NH⁷⁺ at a bond length of 0.8, lowest δ state: finding a lower bound with a short, complete proof

An electron moves around two fixed nuclei on the z axis: A, of charge 7, at z = −0.4, and B, of charge 1, at z = 0.4. Its distances are a from A and b from B. E is the lowest level with angular momentum 2 about the z axis. In atomic units, without the constant Coulomb energy between A and B,
  H = −∇²/2 + V, with V = −7/a − 1/b.
A large variational calculation gives a computed E, which guides the searches but is not used in the proofs. The task is to prove a lower bound without a basis set, and to find an upper bound.

Use the prolate spheroidal coordinates λ = 5(a + b)/4 and μ = 5(a − b)/4, and let p = λ² − μ², so that λ ≥ 1, −1 ≤ μ ≤ 1 and V = 15μ/p − 20λ/p. The lowest state is unique and has no nodes beyond those that its symmetry forces, so it is χ times a function of λ and μ, where χ = (x + iy)². As ∇²χ = 0, ∇²(χf) = χΔf, where Δf = ∇²f + 2∇χ·∇f/χ. Then
  |∇λ|² = 25(λ² − 1)/(4p), |∇μ|² = 25(1 − μ²)/(4p), ∇λ·∇μ = 0, Δλ = 75λ/(2p), Δμ = −75μ/(2p).

The local energy of φ = χ exp(−S) is
  W = Hφ/φ = V + ΔS/2 − |∇S|²/2.
For any state ψ of this form, integration by parts gives ⟨ψ|H − W|ψ⟩ = ∫|∇ψ − ψ∇φ/φ|²/2 ≥ 0, so E ≥ inf W (Barta's inequality). Here S must be finite inside the region. It may have cusps, but no kink across a surface, which would add a delta function to W. To be checked by hand, the proof must be short, so allow at most 20 terms in the numerator of W minus a constant, as one fraction in λ and μ. Limits are for ε → 0⁺. Proved bounds are rounded outwards, the window comes from the printed bounds, and its percentage is rounded up.

A beam search adds simple terms to S one at a time, within that limit, with constants sized from the variational calculation. At each step it keeps up to three forms of S, judged by their gap to the computed E and the length of the numerator, and in all it tries about 100. The steps below retrace the winning form, and show in hindsight that all but the last fall short of the final bound. Each new term is compared with others that are picked afterwards, from those that do clearly worse, or from the best few of those that are too long for the search.

Start with S = αλ + βμ, for which
  W = −25α²(λ² − 1)/(8p) − 25β²(1 − μ²)/(8p) + 5(15α − 16)λ/(4p) + 15(4 − 5β)μ/(4p).
A search over simple configurations finds a few that bound inf W from above.
  At λ = 3, μ = −1 (on the axis, 0.80 from A), W is W₁ = −25α²/8 + 225α/32 + 75β/32 − 75/8.
  At λ = 3, μ = 1 (on the axis, 0.80 from B), W is W₂ = −25α²/8 + 225α/32 − 75β/32 − 45/8.
So inf W ≤ W₁/2 + W₂/2 = −25α²/8 + 225α/32 − 15/2 = −1815/512 − 25(8α − 9)²/512. Whatever the coefficients, that is at most −3.54.

Some candidates for a term γf, with all the coefficients optimized (computed):
  f | terms in the numerator | best γ | inf W
  ln(λ² + μ²) | 19 | no gain (meaning under about 1% of what is left to gain)
  μ⁶ | 11 | −0.032 | −3.469
  ln(3 + λ + μ) | 15 | no gain
  μ²/(10 + λ) | 24 | −0.46 | −3.431
  ln(10 + λ² − μ²) | 22 | 0.28 | −3.515
  ln(3 − μ) | 11 | 0.62 | −3.428
  ln(3 + μ) | 11 | 0.68 | −3.439
The winning form has f = ln(3 − μ), for which Δf = (150μ/(3 − μ) − 25(1 − μ²)/(3 − μ)²)/(4p), so that S = αλ + βμ + γ ln(3 − μ) and
  W = −25α²(λ² − 1)/(8p) + 5(15α − 16)λ/(4p) + 15(4 − 5β)μ/(4p) + 75γμ/(4p(3 − μ)) − 25γ(1 − μ²)/(8p(3 − μ)²) − 25(1 − μ²)(β − γ/(3 − μ))²/(8p).
A search over simple configurations finds a few that bound inf W from above.
  At λ = 3, μ = −1 (on the axis, 0.80 from A), W is W₁ = −25α²/8 + 225α/32 + 75β/32 − 75γ/128 − 75/8.
  At λ = 3, μ = 0 (in the midplane), W is W₂ = −25α²/9 − 25β²/72 + 25βγ/108 − 25γ²/648 + 25α/4 − 25γ/648 − 20/3.
  At λ = 3, μ = −0.5 (1.0 from A), W is W₃ = −20α²/7 − 15β²/56 + 15βγ/98 − 15γ²/686 + 45α/7 + 15β/14 − 225γ/686 − 54/7.
  At λ = 5, μ = −1 (on the axis, 1.6 from A), W is W₄ = −25α²/8 + 125α/32 + 25β/32 − 25γ/128 − 115/24.
So inf W ≤ W₁/15 + 19W₂/30 + 2W₃/15 + W₄/6 = −8677α²/3024 − 773β²/3024 + 5303βγ/31752 − 36473γ²/1333584 + 2659α/448 + 577β/1344 − 2982545γ/21337344 − 11213/1680, which is concave. Whatever the coefficients, that is at most −3.424.

Some candidates for a term δf, with all the coefficients optimized (computed):
  f | terms in the numerator | best δ | inf W
  μ⁵ | 19 | 0.0010 | −3.4271
  ln(30 + λ²) | 27 | 0.17 | −3.4167
  λμ | 14 | no gain
  ln(λ) | 17 | −0.035 | −3.4180
  λμ² | 20 | −0.0018 | −3.4273
  ln(1.5 − μ) | 17 | −0.035 | −3.4270
  ln(30 + λ² − μ²) | 39 | 0.16 | −3.4173
The winning form has f = ln(λ), for which Δf = 25(1/λ² + 5)/(4p), so that S = αλ + βμ + γ ln(3 − μ) + δ ln(λ).
The optimum has α ≈ 1.04, β ≈ 1.02, γ ≈ 0.615 and δ ≈ −0.0354. To leave room to round the coefficients, aim for E ≥ −3.4185.

Round the coefficients to fractions one at a time, optimizing the rest again. Repeat with larger denominators, and keep the shortest proof found. With S = 1.041λ + 1.016μ + 0.618 ln(3 − μ) − 0.035 ln(λ),
  p(V + 3.4185) = 3.4185λ² − 20λ + 15μ − 3.4185μ²
  pΔS/2 = −0.109375/λ² − 0.546875 + 19.51875λ − 19.05μ + 11.5875μ/(3 − μ) − 1.93125(1 − μ²)/(3 − μ)²
  p|∇S|²/2 = 3.125(1.041 − 0.035/λ)²(λ² − 1) + 3.125(1 − μ²)(1.016 − 0.618/(3 − μ))²
The variables separate, as p(W + 3.4185) = F + G with
  F = −0.105546875/λ² − 0.22771875/λ + 2.8358 − 0.25353125λ + 0.031996875λ²
  G = −4.05μ − 3.4185μ² + 11.5875μ/(3 − μ) − 1.93125(1 − μ²)/(3 − μ)² − 3.125(1 − μ²)(1.016 − 0.618/(3 − μ))²
Numerically, F is lowest near λ = 3.62, at 2.26636, and G near μ = −0.06, at −2.26538. As p > 0, it is enough to prove F ≥ 2.266 and G ≥ −2.266.
Clearing the denominators of F,
  N = 320000λ²(F − 2.266) = −33775 − 72870λ + 182336λ² − 81130λ³ + 10239λ⁴
Put λ = 1 + w, with w ≥ 0. Then
  N = 4800 + 89368w + 380w² − 40174w³ + 10239w⁴
    Its terms come closest to cancelling near w = 2.6, so try simple squares, including some that are small there, and choose among them by linear programming:
    = (143 + 2900w + 1400w²)(8 − 3w)²/2 + 2944w²(5 − 2w)²/3 + 224 + 19w²/6 + 8w³/3 + 41w⁴/3
Clearing the denominators of G,
  M = 80000(2.266 + G)(3 − μ)² = 795 + 11760μ + 109621μ² + 82440μ³ − 15416μ⁴
Put μ = 1 − 2v, with 0 ≤ v ≤ 1. Then
  M = 189200 − 833316v + 1057780v² − 166208v³ − 246656v⁴ = (1 − v)(3200 + 701v)(7 − 13v)² + 32130(1 − 2v)²(1 − v²) + 270 + 55v + 121v² + 21v³ + 333v⁴
In the final forms, every term is a product of squares and of factors that are nonnegative in the allowed ranges, so W ≥ −3.4185 everywhere, and E ≥ −3.4185.

For an upper bound, try ψ = χP exp(−S), with S = αλ and P a polynomial. With the parameters optimized (computed), a constant polynomial gives −3.23121. Add up to three more terms, one at a time, for as long as each closes at least 5% of the gap to the computed E and leaves the working short.
For the first of them, 10 candidates are tried. The best, and a few of those that do clearly worse, would give:
  μ³: −3.30303
  λ²: −3.23148
  μ: −3.39917
  λ³: −3.23143
Keep μ.
The other nine are tried for the next term, and are listed in the same way:
  λ²μ²: −3.40576
  μ²: −3.41298
  λμ²: −3.41068
  μ³: −3.39922
  λμ: −3.39917
Keep μ².
The other eight are tried for the next term, and are listed in the same way:
  μ⁴: −3.41299
  μ³: −3.41347
  λμ: −3.41298
Keep μ³.

Take S = 34λ/33 and P = 53 − 43μ + 20μ² − 6μ³. By the variational principle E ≤ ⟨WP² + |∇P|²/2⟩/⟨P²⟩, where ⟨X⟩ is the mean of X with weight |χ|² exp(−2S). Here
  W = V + ΔS/2 − |∇S|²/2 = 5(1445 − 297λ + 6534μ − 1445λ²)/(2178p)
  P² = 2809 − 4558μ + 3969μ² − 2356μ³ + 916μ⁴ − 240μ⁵ + 36μ⁶
  |∇P|²/2 = 25(1849 − 3440μ + 1299μ² + 2000μ³ − 2824μ⁴ + 1440μ⁵ − 324μ⁶)/(8p)
The volume element times |χ|² is proportional to (1 − μ²)²(λ² − 1)²(λ² − μ²), with μ from −1 to 1 and λ from 1 to ∞. Every integrand is then a polynomial times exp(−kλ), and the integrals Aₙ of λⁿ exp(−kλ) obey Aₙ = A₀ + nAₙ₋₁/k.
With the exact means, ⟨P²⟩ ≈ 3407.276 and ⟨WP² + |∇P|²/2⟩ ≈ −11630.61, which proves E ≤ −3.41346.

Together, −3.4185 ≤ E ≤ −3.41346, a window of 0.00504. The continuum for this symmetry starts at 0, so the state is bound, and the window is at most 0.15% of its binding energy.